The best order of 8 unequal inverse-square repellers in a linear harmonic trap

8 classical particles move on the x axis: 2 of kind A (charge q = 4, trap energy 2x²), 4 of kind B (charge q = 6, trap energy 3x²) and 2 of kind C (charge q = 9, trap energy 4.5x²). A pair at distance r adds qq′/r². Find the order in the ground state, and enclose its energy E₀.

Bounds, including the cost of other orders, are rounded outwards (lower ones down, upper ones up) after allowing for numerical error, which can move even a round value, and the closest rival's energy is rounded down and its slack up. Percentages come from the printed bounds.

Clusters first. Write each trap energy as kx²/2. The k total 50, so Lagrange's identity bounds the trap energy below by Σ_pairs kk′r²/100, and each pair can be minimized alone.
pair | number | energy | best r | minimum
AA | 1 | (4/25)r² + 16/r² | 3.162 | 3.2000
AB | 8 | (6/25)r² + 24/r² | 3.162 | 4.8000
AC | 4 | (9/25)r² + 36/r² | 3.162 | 7.2000
BB | 6 | (9/25)r² + 36/r² | 3.162 | 7.2000
BC | 8 | (27/50)r² + 54/r² | 3.162 | 10.8000
CC | 1 | (81/100)r² + 81/r² | 3.162 | 16.2000
So E₀ ≥ 216.19. The sum of a triple's three such pair energies has the minimum (certified as below) ABA 15.263 (×4), ACA 20.333 (×2), ABB 20.257 (×12), ACB 26.691 (×16), ACC 36.059 (×2), BBB 26.454 (×4), BCB 34.342 (×12), BCC 45.579 (×4). Each pair lies in 6 triples, and dividing the total by 6 gives E₀ ≥ 257.36. The 70 clusters of 4, divided by 15, give 294.59. The 56 clusters of 5, divided by 20, give 327.38.

In a fixed order each pair energy is convex in x′ − x, so it lies above its tangent at trial positions, a constant force 2qq′/r³. The particles then decouple. With G the net force on one from the others, minimizing kx²/2 − Gx gives E ≥ E_trial − Σ (kx − G)²/(2k) for that whole order. Take ABBCCBBA at −4.95, −3.51, −2.16, −0.76, 0.76, 2.16, 3.51, 4.95. For each later particle, a row gives the distance, the pair energy and the force on that particle.
A₁ | 1.44, 11.574, 16.075 | 2.79, 3.083, 2.21 | 4.19, 2.051, 0.979 | 5.71, 1.104, 0.387 | 7.11, 0.475, 0.134 | 8.46, 0.335, 0.079 | 9.9, 0.163, 0.033
B₂ | 1.35, 19.753, 29.264 | 2.75, 7.14, 5.193 | 4.27, 2.962, 1.387 | 5.67, 1.12, 0.395 | 7.02, 0.731, 0.208 | 8.46, 0.335, 0.079
B₃ | 1.4, 27.551, 39.359 | 2.92, 6.333, 4.338 | 4.32, 1.929, 0.893 | 5.67, 1.12, 0.395 | 7.11, 0.475, 0.134
C₄ | 1.52, 35.059, 46.13 | 2.92, 6.333, 4.338 | 4.27, 2.962, 1.387 | 5.71, 1.104, 0.387
C₅ | 1.4, 27.551, 39.359 | 2.75, 7.14, 5.193 | 4.19, 2.051, 0.979
B₆ | 1.35, 19.753, 29.264 | 2.79, 3.083, 2.21
B₇ | 1.44, 11.574, 16.075
particle | G | kx | slack
A₁ | −19.897 | −19.8 | 0.0012
B₂ | −20.451 | −21.06 | 0.031
B₃ | −13.645 | −12.96 | 0.039
C₄ | −6.711 | −6.84 | 0.00092
C₅ | 6.711 | 6.84 | 0.00092
B₆ | 13.645 | 12.96 | 0.039
B₇ | 20.451 | 21.06 | 0.031
A₈ | 19.897 | 19.8 | 0.0012
The rows' pair energies sum to 18.785 + 32.041 + 37.408 + 45.458 + 36.742 + 22.836 + 11.574, and the trap adds 205.123. The minimum for ABBCCBBA is therefore in [409.82, 409.97].

trial for ABBCCBBA | lower | upper | gap/E₀
equal spacing 1.4 from −4.9, matched to the equilibrium | 379 | 412 | 8.0%
equilibrium rounded to 0.1 | 399 | 411 | 2.9%
equilibrium rounded to 0.01 | 409.82 | 409.97 | 0.037%
equilibrium rounded to 0.001 | 409.9611 | 409.9630 | 0.00046%
Measured from the final upper bound, the cluster bounds leave 47%, 37%, 28% and 20%.

The closest rival, ABBCBCBA, taken at −4.97, −3.53, −2.19, −0.79, 0.57, 1.94, 3.46, 4.91, has the unbalanced forces −0.029, 0.086, 0.448, 0.012, −1.305, 1.413, −0.671, 0.076, so it can't go below its energy less its slack, 411.494 − 0.309 = 411.185. Certifying all 216 orders (up to reflection) at their equilibria, in interval arithmetic, took 0.4 s. The table has the lowest 14 and the highest two.
rank | order | spacings | E, at least
1 | ABBCCBBA | 1.44, 1.34, 1.40, 1.52, 1.40, 1.34, 1.44 | 409.9629
2 | ABBCBCBA | 1.44, 1.34, 1.40, 1.36, 1.38, 1.51, 1.45 | 411.48
3 | ABBBCCBA | 1.44, 1.33, 1.24, 1.36, 1.54, 1.52, 1.46 | 411.57
4 | AABCCBBB | 1.28, 1.24, 1.42, 1.52, 1.38, 1.30, 1.49 | 412.85
5 | ABCBBCBA | 1.45, 1.51, 1.37, 1.20, 1.37, 1.51, 1.45 | 413.36
6 | ABBCCBAB | 1.44, 1.34, 1.40, 1.52, 1.39, 1.19, 1.33 | 413.43
7 | AABBCCBB | 1.27, 1.23, 1.26, 1.36, 1.53, 1.47, 1.50 | 413.53
8 | AABCBCBB | 1.28, 1.24, 1.42, 1.36, 1.37, 1.47, 1.50 | 413.87
9 | AACBCBBB | 1.29, 1.40, 1.39, 1.36, 1.37, 1.30, 1.49 | 414.69
10 | ABACCBBB | 1.43, 1.20, 1.27, 1.52, 1.38, 1.30, 1.49 | 414.70
11 | ABBCBCAB | 1.44, 1.34, 1.39, 1.35, 1.37, 1.35, 1.34 | 414.71
12 | ABBBCCAB | 1.44, 1.33, 1.24, 1.35, 1.54, 1.36, 1.34 | 414.77
13 | ABBBCBCA | 1.44, 1.33, 1.24, 1.35, 1.37, 1.46, 1.64 | 414.96
14 | ABCBCBAB | 1.45, 1.51, 1.38, 1.35, 1.39, 1.19, 1.32 | 414.98
215 | CBAABBBC | 1.52, 1.09, 0.93, 1.03, 1.17, 1.23, 1.54 | 443.30
216 | CBBAABBC | 1.53, 1.23, 1.04, 0.92, 1.04, 1.23, 1.53 | 444.13
The first equilibrium's energy is at most 409.9630. So 409.9629 ≤ E₀ ≤ 409.9630, and the ground state is ABBCCBBA. Any inequivalent order costs at least 1.5 more, about 0.37% of E₀.